A donor in a flat parabolic wire

The confinement has ω_x = 1. In effective atomic units and without spin, H = ½p² + ½x² − 1/r. Enclose E, the second level with odd parity under x → −x and odd parity under y → −y, in the 2D continuum.

Bounds, including intermediate ones, are rounded outwards (lower ones down, upper ones up). Gaps and percentages come from the printed numbers.

Expanded, H = H₀ − 1/r with H₀ = ½p² + ½x². Its normal modes have Ω = 1 along x, with one quantum of 1 for the odd parity, and motion along y is free. So its spectrum in the sector starts at E₀ = 1.5.

Dropping the harmonic terms leaves the Coulomb level n = 7/2, so E ≥ −2/49. Giving 0.105p² to the attraction puts its level n = 7/2 at −(2/49)/0.21. Then H₀ − 0.105p² starts at 1.5·√0.79 ≥ 1.33322. Together, E ≥ 1.13885.

To prove E ≥ ε, show that H − ε has at most one negative eigenvalue. For a share t of the kinetic energy, write H − ε = [t(p² + λ²)/2 − 1/r] + W. The bracket is diagonal in the Sturmians, which are Coulomb functions with the common exponent λ and ⟨1/r⟩ = 1. Its entries are tλn − 1, with n = radial nodes + |m| + ½, so only the first few are negative. If W ≥ 0, then W ≥ WP(PWP)⁻¹PW for any projector P (Aronszajn), and with P on a few Sturmians that leaves a finite matrix. For one function φ, with w = ⟨s, Wφ⟩ on each Sturmian s, the determinant changes sign, so that one negative eigenvalue is lifted, if ⟨φ, Wφ⟩ + Σw²/(tλn − 1) < 0. Sturmians left out of a table have w = 0.

Take t = 0.12, λ = 2 and ε = 1.16. Then H₀ − 0.06p² starts at 1.5·√0.88 ≥ 1.4071. That is at least ε + tλ²/2 = 1.4, so W ≥ 0. For the single Sturmian φ with n, abs(m) = 7/2, 2,
  Wφ = [6.16/r − 3.16 + ½x²]φ.
The table has each operator's element between s and φ at λ = 1. By scaling, w is their sum with the weights −3.16/2 = −1.58 and 0.5/2³ = 0.0625, plus 6.16 for s = φ.
s (n, abs(m)) | overlap | x² | w | tλn − 1 | w²/(tλn − 1)
5/2, 2 | −√5/2 | −63√5/8 | 0.6659 | −0.4 | −1.109
7/2, 2 | 7/2 | 357/8 | 3.419 | −0.16 | −73.06
9/2, 2 | −√3 | −231√3/8 | −0.3892 | 0.08 | 1.893
9/2, 4 | 0 | −45√21/8 | −1.611 | 0.08 | 32.44
11/2, 2 | 0 | 81√7/8 | 1.674 | 0.32 | 8.757
11/2, 4 | 0 | 45√21/8 | 1.611 | 0.32 | 8.110
13/2, 2 | 0 | −3√14/2 | −0.3508 | 0.56 | 0.2198
13/2, 4 | 0 | −3√105/4 | −0.4803 | 0.56 | 0.4119
The last column and ⟨φ, Wφ⟩ = 3.419 add up to −19 < 0. That lifts one of the two negative eigenvalues, so E ≥ 1.16.

Now P takes all Sturmians with n ≤ N. The upper bound is Rayleigh–Ritz's in the same shells, with its own λ, and both are checked in interval arithmetic.
N | functions | λ | t | lower | upper | gap/binding | seconds, given λ
7/2 | 2 | 1.6 | 0.15 | 1.19 | 3.6 | 26 | 0.02
9/2 | 4 | 1.4 | 0.15 | 1.23 | 2.6 | 15 | 0.02
13/2 | 9 | 1.4 | 0.122 | 1.28 | 1.96 | 7.5 | 0.03
17/2 | 16 | 2 | 0.064 | 1.323 | 1.72 | 4.4 | 0.02
23/2 | 30 | 2.5 | 0.037 | 1.356 | 1.60 | 2.7 | 0.02
31/2 | 56 | 2.5 | 0.031 | 1.379 | 1.492 | 1.2 | 0.03
43/2 | 110 | 2 | 0.041 | 1.386 | 1.437 | 0.56 | 0.05
59/2 | 210 | 2.5 | 0.027 | 1.395 | 1.4157 | 0.23 | 0.1
83/2 | 420 | 3 | 0.018 | 1.4054 | 1.4096 | 0.046 | 0.4
105/2 | 676 | 3 | 0.0175 | 1.40795 | 1.40881 | 0.0094 | 2
The binding energy obeys 0.09119 ≤ E₀ − E ≤ 0.09205, and relative gaps use its lower end. The earlier lower bounds fall short of the best upper one by 1590% (free atom), 296% (shared kinetic energy) and 273% (one-function projection).

Keeping only the lowest angular momenta, at N = 59/2 and the same λ, with t searched afresh:
max abs(m) | its weight in ψ at N = 105/2 (uncertified) | lower | upper
2 | 0.1127 | 1.19 | 3.1
4 | 0.1184 | 1.27 | 2.24
6 | 0.1622 | 1.321 | 1.88
8 | 0.1646 | 1.348 | 1.70
10 | 0.1376 | 1.364 | 1.60

The best Ritz function's moments (uncertified) are ⟨1/r⟩ ≈ 0.162, ⟨x²⟩ ≈ 1.49 and ⟨y²⟩ ≈ 74.6.

Other levels, bounded the same way:
sector | level | lower | upper | level − E ≥ | ≤
even in x, even in y | 1 | −1.916086 | −1.916068 | −3.324896 | −3.324018
odd in x, even in y | 1 | 0.770468 | 0.770469 | −0.638342 | −0.637481
even in x, odd in y | 1 | 0.146565 | 0.146584 | −1.262245 | −1.261366
odd in x, odd in y | 1 | 1.233676 | 1.233678 | −0.175134 | −0.174272

Varying a factor on the confining frequencies:
factor | E₀ | binding at least | at most
0.3 | 0.45 | 0.078114 | 0.078133
0.7 | 1.05 | 0.0873 | 0.0886
1 | 1.5 | 0.09119 | 0.09205